A one-dimensional cluster A₃B₃ with contact forces

The real line holds three bosons A of mass 1 and three bosons B of mass 4. H = Σpᵢ²/2mᵢ + Σgᵢⱼδ(xᵢ − xⱼ) over 15 pairs (ħ = 1), where g(AA) = −1, g(AB) = −1 and g(BB) = −4. Is A₃B₃ stable, and where is the bottom E of its spectrum?

Decimal bounds, including those on the margin of stability, are rounded outwards (lower ones down, upper ones up). Percentages come from the printed bounds.

A pair of reduced mass μ has the cusp exp(−κ|x|), with κ = −μg: κ(AA) = 1 × 1/2 = 1/2, κ(AB) = 1 × 4/5 = 4/5 and κ(BB) = 4 × 2 = 8. So A₂ is bound at −½ × 1/2 × 1 = −1/4, AB is bound at −½ × 4/5 × 1 = −2/5 and B₂ is bound at −½ × 8 × 4 = −16.

Hall–Post: the internal kinetic energy is the sum of the pairs' relative ones with weights (mᵢ + mⱼ)/15, and each weight divides that pair's energy. That gives E ≥ −3 × (1/4)/(2/15) − 9 × (2/5)/(1/3) − 3 × 16/(8/15) = −4257/40 = −106.4250.

Barta: E is at least the least Hψ/ψ of any positive ψ. The product ψ of the 15 cusps cancels every δ, and decays in each gap at the rate a = Σκ of the pairs spanning it. With vᵢ = −∂ᵢ ln ψ/mᵢ, the ten orderings up to reflection have
ordering | a | v | Hψ/ψ = −Σ½mv² | probability, rounded to sum to 1
AAABBB | 17/5, 29/5, 36/5, 104/5, 92/5 | −17/5, −12/5, −7/5, −17/5, 3/5, 23/5 | −379/5 | 0.2225
AABABB | 17/5, 29/5, 21, 104/5, 92/5 | −17/5, −12/5, −19/5, 1/5, 3/5, 23/5 | −403/5 | 0.0763
AABBAB | 17/5, 29/5, 21, 101/5, 92/5 | −17/5, −12/5, −19/5, 1/5, 9/5, 23/5 | −2039/25 | 0.0786
AABBBA | 17/5, 29/5, 21, 101/5, 17/5 | −17/5, −12/5, −19/5, 1/5, 21/5, 17/5 | −1967/25 | 0.4252
ABAABB | 17/5, 101/5, 21, 104/5, 92/5 | −17/5, −21/5, −4/5, 1/5, 3/5, 23/5 | −2111/25 | 0.0219
ABABAB | 17/5, 101/5, 21, 101/5, 92/5 | −17/5, −21/5, −4/5, 1/5, 9/5, 23/5 | −427/5 | 0.0226
ABABBA | 17/5, 101/5, 21, 101/5, 17/5 | −17/5, −21/5, −4/5, 1/5, 21/5, 17/5 | −2063/25 | 0.1221
ABBAAB | 17/5, 101/5, 21, 101/5, 92/5 | −17/5, −21/5, −1/5, 4/5, 9/5, 23/5 | −427/5 | 0.0226
BAAABB | 92/5, 101/5, 21, 104/5, 92/5 | −23/5, −9/5, −4/5, 1/5, 3/5, 23/5 | −2183/25 | 0.0040
BAABAB | 92/5, 101/5, 21, 101/5, 92/5 | −23/5, −9/5, −4/5, 1/5, 9/5, 23/5 | −2207/25 | 0.0042
The least value, in BAABAB, proves E ≥ −2207/25 = −88.2800. The probabilities go as 1/Πa, and averaging with their unrounded values gives E ≤ −79.3850.

The v need not be a gradient. Squaring ∂ᵢ + mᵢvᵢ proves E ≥ −max Σ½mv² whenever the separation speeds of two neighbours, before and after their exchange, add up to at least −2g: 2 for AA, 2 for AB and 8 for BB. The optimum rounds to this, with v reversed and negated in mirror images.
ordering | v | Σ½mv²
AAABBB | −3.78, −2.78, −1.78, −3.3, 0.7, 4.7 | 79.5326
AABABB | −3.66, −2.66, −3.61, −0.09, 0.6, 4.6 | 79.34385
AABBAB | −3.64, −2.64, −3.68, 0.32, 1.63, 4.52 | 79.58845
AABBBA | −3.56, −2.56, −3.77, 0.23, 4.23, 3.34 | 79.5088
ABAABB | −3.53, −3.94, −0.99, 0.01, 0.54, 4.54 | 79.57415
ABABAB | −3.51, −3.99, −0.95, 0.23, 1.7, 4.44 | 79.4295
ABABBA | −3.43, −4.07, −0.86, 0.14, 4.14, 3.4 | 79.48045
ABBAAB | −3.49, −4.07, −0.07, 0.75, 1.75, 4.39 | 79.58635
BAAABB | −4.29, −1.88, −0.88, 0.12, 0.48, 4.48 | 79.5714
BAABAB | −4.32, −1.84, −0.84, 0.16, 1.8, 4.38 | 79.4104
In AABBBA, for instance, AA has 2 × 1 = 2, AB has −1.21 + 3.21 = 2 with ABABBA, BB has 2 × 4 = 8 and BA has −0.89 + 2.89 = 2 with AABBAB. Hence E ≥ −79.58845.

For an upper bound, let the rate in a gap depend freely on the two groups that it separates: a = 3.5 for A–A₂B₃, 18.4 for B–A₃B₂, 6.1 for A₂–AB₃, 20.2 for AB–A₂B₂, 21.1 for B₂–A₃B, 7.9 for A₃–B₃ and 21 for A₂B–AB₂.
ordering | probability | v | Σ½mv² | contacts Σga
AAABBB | 0.2060 | −3.5, −2.6, −1.8, −3.3, 0.675, 4.6 | 76.14 | −3.5 − 6.1 − 7.9 − 84.4 − 73.6 = −175.5
AABABB | 0.0775 | −3.5, −2.6, −3.725, −0.1, 0.675, 4.6 | 80.49 | −3.5 − 6.1 − 21 − 21.1 − 73.6 = −125.3
AABBAB | 0.0810 | −3.5, −2.6, −3.725, 0.2, 1.8, 4.6 | 81.28 | −3.5 − 6.1 − 84 − 20.2 − 18.4 = −132.2
AABBBA | 0.4256 | −3.5, −2.6, −3.725, 0.2, 4.175, 3.5 | 78.32 | −3.5 − 6.1 − 84 − 80.8 − 3.5 = −177.9
ABAABB | 0.0234 | −3.5, −4.175, −0.8, −0.1, 0.675, 4.6 | 84.54 | −3.5 − 20.2 − 21 − 21.1 − 73.6 = −139.4
ABABAB | 0.0244 | −3.5, −4.175, −0.8, 0.2, 1.8, 4.6 | 85.33 | −3.5 − 20.2 − 21 − 20.2 − 18.4 = −83.3
ABABBA | 0.1285 | −3.5, −4.175, −0.8, 0.2, 4.175, 3.5 | 82.37 | −3.5 − 20.2 − 21 − 80.8 − 3.5 = −129
ABBAAB | 0.0244 | −3.5, −4.175, −0.2, 0.8, 1.8, 4.6 | 85.33 | −3.5 − 80.8 − 21 − 20.2 − 18.4 = −143.9
BAAABB | 0.0045 | −4.6, −1.8, −0.8, −0.1, 0.675, 4.6 | 87.50 | −18.4 − 20.2 − 21 − 21.1 − 73.6 = −154.3
BAABAB | 0.0047 | −4.6, −1.8, −0.8, 0.2, 1.8, 4.6 | 88.28 | −18.4 − 20.2 − 21 − 20.2 − 18.4 = −98.2
The unrounded entries give E ≤ −79.4487, and sums of 3, 8 and 24 such functions, which lack in–out correlation between identical particles, give −79.4560, −79.4610 and −79.4628 (0.91 s).

Against E ≤ −79.4628, relative gaps are 34% for Hall–Post, 11% for Barta and 0.053% for the unrounded v, whose bound is −79.5048 (40 ms). Uncertified, the optimum's multipliers (and the trial state) give probability 0.434 (0.426) to AABBBA, 0.188 (0.203) to AAABBB and 0.135 (0.129) to ABABBA, the trial state's three likeliest orderings, while ⟨δ⟩ is 1.79 (1.77) for AA, 2.67 (2.67) for AB and 10.80 (10.79) for BB.

The same bound on the fragments gives thresholds of at least −72.7125 for A + A₂B₃, at least −67.8736 for A₂ + AB₃, −65 for A₃ + B₃, at least −24.1566 for B + A₃B₂, at least −20.6464 for AB + A₂B₂, at least −19.2592 for B₂ + A₃B and at least −19.0112 for A₂B + AB₂. So A₃B₃ is stable, by at least 6.7503, or about 8.5% of |E|.